Cutting a 12-site piece of the triangular lattice into fragments: lower bounds in the Hubbard model

The sites, with one orbital each, lie on a triangular grid:

 1   2   3   4   5
   6   7       8   9  10
        11          12

The 17 nearest-neighbour bonds are 1–2–3–4–5, 6–7, 8–9–10, 1–6, 2–6, 2–7, 3–7, 4–8, 5–8, 5–9, 7–11, 9–12 and 10–12. The Hamiltonian is H = −t Σ hᵢⱼ + U Σ nᵢ↑nᵢ↓, where hᵢⱼ = Σσ (c†ᵢσ cⱼσ + h.c.) hops along a bond. Here t = 1 and U = 8, so energies are in units of t.

We bound E₀, the lowest energy of this finite lattice model with eight electrons, using interacting pieces of at most six sites.

Bounds are rounded outwards (lower ones down, upper ones up, after a tiny safety margin that can shift even round values), unless marked “about”. Gaps and percentages come from the printed numbers.

From above, the best determinant found, with Sᶻ = 1, gives −8.940 and a Lanczos vector of spin 0 over 245,025 determinants gives E₀ ≤ −11.724, with a hopping energy of −13.8. For a lower bound, put xᵢ = nᵢ − 1 and qᵢ = xᵢ²/2. Since Σxᵢ = −4, the on-site terms equal 8Σqᵢ − 16, and any multiple μ(Σxᵢ + 4) can be subtracted. If H is cut into pieces, E₀ is at least the sum of their lowest eigenvalues, each taken over all electron numbers N and spins S (Anderson's bound).

Start with the bonds. Each term is shared equally among those of the 17 pieces that contain it. Here μ = −4.2, which leaves a constant of 0.8. Like pieces share a row.

piece | how many | N, S | energy ≥
−h₁₂ + 4q₁ + 2q₂ + 2.1x₁ + 1.05x₂ | 3 | 1, 1/2 | −1.076
−h₁₆ + 4q₁ + (8/3)q₆ + 2.1x₁ + 1.4x₆ | 1 | 1, 1/2 | −1.084
−h₂₃ + 2q₂ + (8/3)q₃ + 1.05x₂ + 1.4x₃ | 6 | 2, 0 | −1.158
−h₂₇ + 2(q₂ + q₇) + 1.05(x₂ + x₇) | 1 | 2, 0 | −1.237
−h₃₄ + (8/3)(q₃ + q₄) + 1.4(x₃ + x₄) | 4 | 2, 0 | −1.071
−h₇,₁₁ + 2q₇ + 8q₁₁ + 1.05x₇ + 4.2x₁₁ | 1 | 1, 1/2 | −1.128
−h₁₀,₁₂ + 4(q₁₀ + q₁₂) + 2.1(x₁₀ + x₁₂) | 1 | 1, 1/2 | −1.101

So E₀ ≥ 0.8 − 3×1.076 − 1.084 − 6×1.158 − 1.237 − 4×1.071 − 1.128 − 1.101 = −18.210. The pieces' ground states disagree: ⟨q₆⟩ is 0.126 in {2, 6} but 0.246 in {1, 6} (the symmetry-averaged trial state has 0.203). Moving a little of a term to the piece where it contributes the higher energy raises the sum.

The next table tunes the shares, then adds a free-electron piece that spans the whole graph (its minimum is −Σ|one-electron levels|), and then lets overlapping pieces trade terms Sᵢ·Sⱼ, xᵢxⱼ and longer hops that cancel in the sum. Each entry has its own tuned μ. A piece that lies inside a larger one is dropped.

pieces | how many | sites in each | equal | tuned | free piece | trades | gap/hopping energy | seconds
bonds | 17 | 2 | −18.186 | −17.643 | −15.080 | −15.080 | 24% | 1.1
stars (a site and its neighbours) | 6 | 4–5 | −13.190 | −12.302 | −12.302 | −12.263 | 3.9% | 2.6
connected triples | 24 | 3 | −17.429 | −16.734 | −14.887 | −13.747 | 15% | 6.7
connected sets of four | 31 | 4 | −14.922 | −13.092 | −13.092 | −12.881 | 8.4% | 13
bonds with all their neighbours | 6 | 5–6 | −13.075 | −12.091 | −12.091 | −11.994 | 2.0% | 28

For the bonds with all their neighbours, the three steps remove 73%, 0% and 7% of the equal shares' gap. Without the free piece, the tuned bonds do worse than simply dropping U, which gives about −16.79.

Here is a whole certificate on the bonds with all their neighbours, with the shares from the column “tuned” rounded. Here μ = −3.44, which leaves a constant of −2.24. A piece's slack is its mean in the trial state less its bound.

piece | copies | N, S | energy ≥ | slack
−0.25h₁₂ − 0.34h₁₆ − 0.27h₂₃ − 0.28h₂₆ − 0.12h₂₇ − 0.04h₃₄ − 0.11h₃₇ − 0.22h₆₇ + 2.47q₁ + 1.83q₂ + 1.09q₃ + 0.03q₄ + 2.5q₆ + 0.65q₇ + 1.08x₁ + 0.77x₂ + 0.47x₃ + 0.03x₄ + 1.09x₆ + 0.22x₇ | 1 | 4, 0 | −0.898 | 0.030
−0.75h₁₂ − 0.66h₁₆ − 0.69h₂₃ − 0.7h₂₆ − 0.64h₂₇ − 0.37h₃₇ − 0.63h₆₇ − 0.56h₇,₁₁ + 5.53q₁ + 5.72q₂ + 2.3q₃ + 5.3q₆ + 4.22q₇ + 4.32q₁₁ + 2.36x₁ + 2.48x₂ + 0.95x₃ + 2.25x₆ + 1.65x₇ + 1.78x₁₁ | 1 | 4, 0 | −2.624 | 0.049
0.01(q₃ + q₄) | 1 | 2, 0 or 2, 1 | −0.001 | 0.005
−0.04h₂₃ − 0.02h₂₆ − 0.24h₂₇ − 0.16h₃₄ − 0.52h₃₇ − 0.15h₆₇ − 0.44h₇,₁₁ + 0.45q₂ + 2.54q₃ + 0.13q₄ + 0.2q₆ + 3.13q₇ + 3.68q₁₁ + 0.19x₂ + 1.1x₃ + 0.09x₄ + 0.1x₆ + 1.57x₇ + 1.66x₁₁ | 1 | 4, 0 | −0.983 | 0.062
−0.8h₃₄ − 0.97(h₄₅ + h₄₈) − 0.67h₅₈ − 0.31(h₅₉ + h₈₉) + 2.06q₃ + 7.91q₄ + 5.64(q₅ + q₈) + 0.84q₉ + 0.92x₃ + 3.32x₄ + 2.28(x₅ + x₈) + 0.26x₉ | 1 | 4, 0 | −2.301 | 0.193
−0.03(h₄₅ + h₄₈) − 0.33h₅₈ − 0.69(h₅₉ + h₈₉) − (h₉,₁₀ + h₉,₁₂ + h₁₀,₁₂) − 0.08q₄ + 2.36(q₅ + q₈) + 7.16q₉ + 8(q₁₀ + q₁₂) + 1.16(x₅ + x₈) + 3.18x₉ + 3.44(x₁₀ + x₁₂) | 1 | 5, 1/2 | −3.059 | 0.041

So E₀ ≥ −2.24 − 0.898 − 2.624 − 0.001 − 0.983 − 2.301 − 3.059 = −12.106. The slacks add up to 0.380, which is this certificate's gap up to rounding, and 51% of that lies in the piece on {3, 4, 5, 8, 9}. The best entry in the table of all the cuts gives −11.994 ≤ E₀ ≤ −11.724.